Magnetization steps of spins 3/2 on an open chain of 10

All 10 sites have spin s = 3/2. H = Σ J Sᵢ·Sⱼ over 9 bonds:
J = 1 on 1–2, 2–3, 3–4, 4–5, 5–6, 6–7, 7–8, 8–9, 9–10
Bound the lowest energy E(S) of each total spin. With M the total Sᶻ, which M are provably the ground state's in H − hM?

Bounds on E(S) are rounded outwards (lower ones down, upper ones up), and the largest ε is rounded up. Gaps, steps and percentages come from the printed numbers.

The polarized state has E(15) = 9×2.25 = 20.25. A magnon Σ uᵢS⁻ᵢ lowers this by ε if εuᵢ = Σⱼ J sⱼ(uᵢ − uⱼ). Here Σⱼ J sⱼ is 1.5 on {1,10} and 3 on {2…9}, which leads to ε(ε − 3)(ε² − (9/2)ε + 9/4)(ε² − (15/2)ε + 45/4)(ε⁴ − 12ε³ + (171/4)ε² − (81/2)ε + 81/16) = 0. The largest ε is the top root of ε⁴ − 12ε³ + (171/4)ε² − (81/2)ε + 81/16, just under 5.8532. With each spin split into 2s spins 1/2, magnons are bosons whose hard cores and SᶻSᶻ repulsion (J > 0) only raise the energy, so E(15 − k) ≥ 20.25 − 5.8532k, and ε is the saturation field.

For S = 2, split H − 0.2M into solvable pieces, whose minima add up to a lower bound. S(A) sums the spins on the sites A, and a ⊗ b → c gives the sizes of two spins and of their sum. M′ is a piece's own M:
  0.2 S₁·S₂ − 0.2M′ is least at 3/2 ⊗ 3/2 → 0: 0.2×(−3.75) − 0.2×0 = −0.75; likewise S₉·S₁₀
  0.2 S₃·S₄ − 0.2M′ is least at 3/2 ⊗ 3/2 → 0: 0.2×(−3.75) − 0.2×0 = −0.75; likewise S₇·S₈
  0.2 S₅·S₆ − 0.2M′ is least at 3/2 ⊗ 3/2 → 0: 0.2×(−3.75) − 0.2×0 = −0.75
  0.8 S₂·S(1,3) is least at 3/2 ⊗ 3 → 3/2: 0.8×(−6) = −4.8; likewise S₉·S(8,10)
  0.2 S₃·S(2,4) is least at 3/2 ⊗ 3 → 3/2: 0.2×(−6) = −1.2; likewise S₈·S(7,9)
  0.6 S₄·S(3,5) is least at 3/2 ⊗ 3 → 3/2: 0.6×(−6) = −3.6; likewise S₇·S(6,8)
  0.4 S₅·S(4,6) is least at 3/2 ⊗ 3 → 3/2: 0.4×(−6) = −2.4; likewise S₆·S(5,7)
Bonds in several pieces get their full J: 0.8 + 0.2 = 1 on 1–2, 2–3; 0.6 + 2×0.2 = 1 on 3–4; 0.6 + 0.4 = 1 on 4–5; 2×0.4 + 0.2 = 1 on 5–6 (and bonds equivalent by symmetry). The pieces' fields total 0.2 on every site. The sum is −2×0.75 − 2×0.75 − 0.75 − 2×4.8 − 2×1.2 − 2×3.6 − 2×2.4 = −27.75, so at M = S, E(S) ≥ −27.75 + 0.2S.

A moment bound minimizes ⟨H⟩ requiring only ⟨O†O⟩ ≥ 0 for spin polynomials O of a given degree (at degree 3, scalars and vectors on connected sites), and that S² acts as S(S+1) in the moments used. From degree 2 it also uses two facts about a sector's lowest state: ⟨[H, Sᵢ·Sⱼ×Sₖ]⟩ = 0, and ⟨[O, [H, O]]⟩ ≥ 0 for O = Σ c Sᵢ·Sⱼ. At S = 2 the sizes are 25 (<0.1 s), 560 (0.6 s) and 948 (1 s) moments. Certified bounds on E(S), with the pieces retuned for each S:
S | multiplets | magnons ≥ | pieces ≥ | degree 1 ≥ | degree 2 ≥ | degree 3 ≥ | trial ≤
14 | 9 | 14.396 | 14.250 | 2.599 | 14.173 | 14.393 | 14.397
13 | 45 | 8.543 | 8.250 | −2.531 | 8.574 | 8.843 | 8.896
12 | 165 | 2.690 | 2.250 | −7.256 | 3.419 | 3.714 | 3.810
11 | 485 | −3.163 | −3.750 | −11.585 | −1.309 | −0.994 | −0.869
10 | 1197 | −9.016 | −8.250 | −15.522 | −5.622 | −5.296 | −5.151
9 | 2553 | −14.870 | −12.750 | −19.072 | −9.529 | −9.202 | −9.043
8 | 4785 | −20.723 | −16.750 | −22.239 | −13.036 | −12.716 | −12.547
7 | 7965 | −26.576 | −20.750 | −25.022 | −16.148 | −15.842 | −15.667
6 | 11,845 | −32.429 | −23.500 | −27.422 | −18.867 | −18.584 | −18.407
5 | 15,753 | −38.282 | −25.750 | −29.435 | −21.191 | −20.939 | −20.765
4 | 18,657 | −44.136 | −26.950 | −31.051 | −23.110 | −22.897 | −22.734
3 | 19,425 | −49.989 | −27.150 | −32.262 | −24.592 | −24.428 | −24.287
2 | 17,225 | −55.842 | −27.350 | −33.073 | −25.554 | −25.444 | −25.359
1 | 11,925 | −61.695 | −27.550 | −33.542 | −25.972 | −25.893 | −25.848
0 | 4269 | −67.548 | −27.750 | −33.751 | −26.098 | −26.026 | −26.005

Relative to the spectrum's width, about 20.25 + 26.005 = 46.255, the worst gaps to the trial energies are 90% for magnons (at S = 0), 11% for pieces (at S = 6), 26% for degree 1 (at S = 14), 1.1% for degree 2 (at S = 8) and 0.38% for degree 3 (at S = 6).

M = S is lowest wherever its trial energy − hS is below the lower bound − hS′ of every other spin S′. That proves these steps below saturation:
  M = 0 between h = 0 and −25.893 + 26.005 = 0.112
  M = 1 between h = −25.848 + 26.026 = 0.178 and −25.444 + 25.848 = 0.404
  M = 2 between h = −25.359 + 25.893 = 0.534 and −24.428 + 25.359 = 0.931
  M = 3 between h = −24.287 + 25.444 = 1.157 and −22.897 + 24.287 = 1.39
  M = 4 between h = −22.734 + 24.428 = 1.694 and −20.939 + 22.734 = 1.795
  M = 5 between h = −20.765 + 22.897 = 2.132 and −18.584 + 20.765 = 2.181
  M = 6 between h = −18.407 + 20.939 = 2.532 and −15.842 + 18.407 = 2.565
  M = 7 between h = −15.667 + 18.584 = 2.917 and −12.716 + 15.667 = 2.951
  M = 8 between h = −12.547 + 15.842 = 3.295 and −9.202 + 12.547 = 3.345
  M = 9 between h = −9.043 + 12.716 = 3.673 and −5.296 + 9.043 = 3.747
  M = 10 between h = −5.151 + 9.202 = 4.051 and −0.994 + 5.151 = 4.157
  M = 11 between h = −0.869 + 5.296 = 4.427 and 3.714 + 0.869 = 4.583
  M = 12 between h = 3.81 + 0.994 = 4.804 and 8.843 − 3.81 = 5.033
  M = 13 between h = 8.896 − 3.714 = 5.182 and 14.396 − 8.896 = 5.5
  M = 14 between h = 14.397 − 8.843 = 5.554 and 20.25 − 14.397 = 5.853
The widest of these, at 2/15 of the full M, spans 6.8% of the saturation field. The graph is bipartite, so Lieb–Mattis gives S = 0 at h = 0 without any numerics.